Error bounds on the dipole moment μ_z of triplet BeAl⁺

BeAl⁺ has a bond of 2.63 Å, with z pointing from Be to Al. Ĥ is the Coulomb Hamiltonian of 4 electrons in all 16 6-31G orbitals outside a frozen core of 12 electrons, where Hartree–Fock (ROHF) fills 5σ² 6σ¹ 7σ¹. Its rounded integrals define a finite-basis problem, not the continuum one. Energies are in mEh, with totals counted from E(ROHF) = −256.196 Eh. The spin-averaged Fock levels are 5σ −654 (72% on Al), 6σ −380 (62% on Al), 7σ −262 (76% on Be), 2π −184 (80% on Al), 3π −78 (81% on Be), 8σ −20, 9σ 42, 4π 123, 10σ 134, 11σ 266, 5π 274 and 12σ 405. Percentages are uncertified weights of orbitals on atoms and, below, of vectors in excitations i → a of the ROHF determinant (only the largest are listed).

ψ is the lowest of 1892 ³A₁ states (in C₂v), and A is the dipole moment μ_z, Σqz over all charges q, about the centre of nuclear charge (in D). Operators are projected on these states. Enclose ⟨A⟩ in ψ from the means E, a and standard deviations σ, Δ of Ĥ, A in trial states φ: full configuration interaction of N electrons in n frontier orbitals, CAS(N,n). A sharp floor under the second level may be used. Bounds are rounded outwards. Widths are taken from the printed bounds; other table entries, intermediate steps and diagnostics use unrounded values.

As an exception, ratios quoted in the text come from the printed numbers. Bounds on sin θ are rounded up, and the worst-case cos θ down.

The one-electron matrix of A has the rounded eigenvalues −12.05, −6.27, −4.25, …, 10.27, 12.28, 16.68, and the frozen electrons add −10.41. Filling the unrounded ones from either end with 3 up spins and 1 down spin gives A₋ = −45.1 ≤ A ≤ A₊ = 45.6. Shell by shell, ROHF gives −10.406 (frozen electrons) + 2×0.574 (5σ) + 0.867 (6σ) + 7.945 (7σ) ≈ −0.45. The determinant's Δ² = 4.78² (7σ → 8σ) + 4.10² (5σ → 6σ) + 2.50² (6σ → 8σ) + 2.25² (7σ → 10σ) + 1.36² (7σ → 9σ) + 2×0.905² (5σ → 10σ) + … ≈ 7.69², and its σ² = 159² is 15% 5σ² → 2π², 11% 5σ² → 2π 4π and 7.4% 5σ 6σ → 2π 3π. The second ³A₁ level (58% 5σ → 6σ), rounded down, is β = 95. A verified Cholesky factorization of Ĥ − β plus a rank-one term proves that only ψ lies below it (this step needs the whole matrix, and is not timed below).

Write ψ = φ cos θ + χ sin θ, with χ ⊥ φ. Any admixture of levels above β adds to the spread of φ's energy, so (Temple, Eckart) tan θ ≤ σ/(β − E), which for CAS(4,9) is 125.2/(95 + 19.0): at worst, sin θ = 0.740 and cos θ = 0.6726. If B ⪰ 0 has mean b in φ, Cauchy–Schwarz gives ⟨B⟩ ≥ ⟨ψ|B|φ⟩²/b ≥ (b cos θ − Δ sin θ)²/b for a positive bracket (Weinhold). Here a = −0.53 and Δ = 7.273. For B = A + 45.1 the bracket is 44.57×0.6726 − 7.273×0.740 = 24.60, so ⟨A⟩ ≥ −45.1 + 24.60²/44.57 ≈ −32. For B = 45.6 − A the bracket is 46.13×0.6726 − 7.273×0.740 = 25.65, so ⟨A⟩ ≤ 45.6 − 25.65²/46.13 ≈ 32.

The same steps for each trial state, with the milliseconds taken to find it, give:
φ | dimension | ms | E | σ | a | Δ | sin θ ≤ | lower | upper
ROHF | 1 | <0.1 | 0.0 | 159 | −0.45 | 7.69 | 0.859 | −39.2 | 39.4
CAS(4,5) | 9 | 0.2 | −7.2 | 148 | −0.55 | 7.76 | 0.824 | −37.1 | 37.2
CAS(4,8) | 90 | 0.6 | −17.7 | 130 | −0.50 | 7.21 | 0.756 | −32.5 | 32.4
CAS(4,9) | 162 | 1 | −19.0 | 125 | −0.53 | 7.27 | 0.740 | −31.5 | 31.3
CAS(4,12) | 552 | 16 | −33.3 | 67.8 | −0.35 | 7.20 | 0.468 | −15.9 | 15.4
CAS(4,15) | 1404 | 370 | −36.1 | 48.1 | −0.26 | 7.15 | 0.345 | −10.1 | 9.7

Every interval contains the ROHF value, −0.45, so the direction of the correlation shift is not decided. The sign of ⟨A⟩ is left open. The width at CAS(4,15) is 64 times 0.310, the distance from ROHF's −0.446 to the uncertified true −0.136.

Diagonalization (uncertified) gives E₀ = −38.35 and ⟨A⟩ = −0.136, and locates the slack. For some of the trial states, the table compares the bound on sin θ that an exact E₀ would allow with the true value, and then shows what the error χ is made of and how much it changes ⟨A⟩:
φ | E − E₀ | Eckart's √((E − E₀)/(β − E₀)) | true sin θ | χ | cosine of χ and (A − a)φ | linear term, sin 2θ ⟨χ, Aφ⟩ | ⟨A⟩ − a
CAS(4,9) | 19 | 0.39 | 0.17 | 71% doubles | 0.15 | 0.36 | 0.39
CAS(4,12) | 5.0 | 0.20 | 0.080 | 69% doubles | 0.15 | 0.18 | 0.21
CAS(4,15) | 2.2 | 0.13 | 0.049 | 56% doubles | 0.16 | 0.11 | 0.12

At CAS(4,12), the bound on sin θ is 5.8 times the truth: it allows for an error only 133 above E₀, while the root-mean-square excitation is 851. For CAS(4,12), (A − a)φ is 94% singles and χ mainly doubles, and taking the two as parallel overstates the linear term 6.7-fold.

With CAS(4,15)'s sin θ ≤ 0.345, other observables are bounded too:
observable | range | ROHF | a | Δ | lower | upper
quadrupole moment Θ_zz, ½Σq(3z² − r²) over all charges q, about the centre of nuclear charge (in ea₀²) | [−96, 58] | 0.1 | 0.03 | 13.0 | −20 | 15
Be–Al midpoint density, the density of all electrons halfway between those nuclei (in a₀⁻³) | [0, 0.0684] | 0.0413 | 0.0383 | 0.0219 | 0.0211 | 0.0542

Varying Be–Al, with new orbitals, CAS(4,15) gives:
Be–Al | β − E | σ | sin θ ≤ | range | a | Δ | lower | upper
2.30 Å | 156 | 64.1 | 0.380 | [−43.2, 42.7] | 0.3 | 6.64 | −10.5 | 11.0
2.63 Å | 131 | 48.1 | 0.345 | [−45.1, 45.6] | −0.3 | 7.15 | −10.1 | 9.7
3.10 Å | 99 | 29.3 | 0.284 | [−47.9, 49.7] | −0.8 | 7.92 | −8.8 | 7.5
3.60 Å | 81 | 27.5 | 0.320 | [−51, 55] | −1 | 8.67 | −12 | 11
4.20 Å | 67 | 28.2 | 0.387 | [−55, 61] | −0.03 | 9.26 | −15 | 16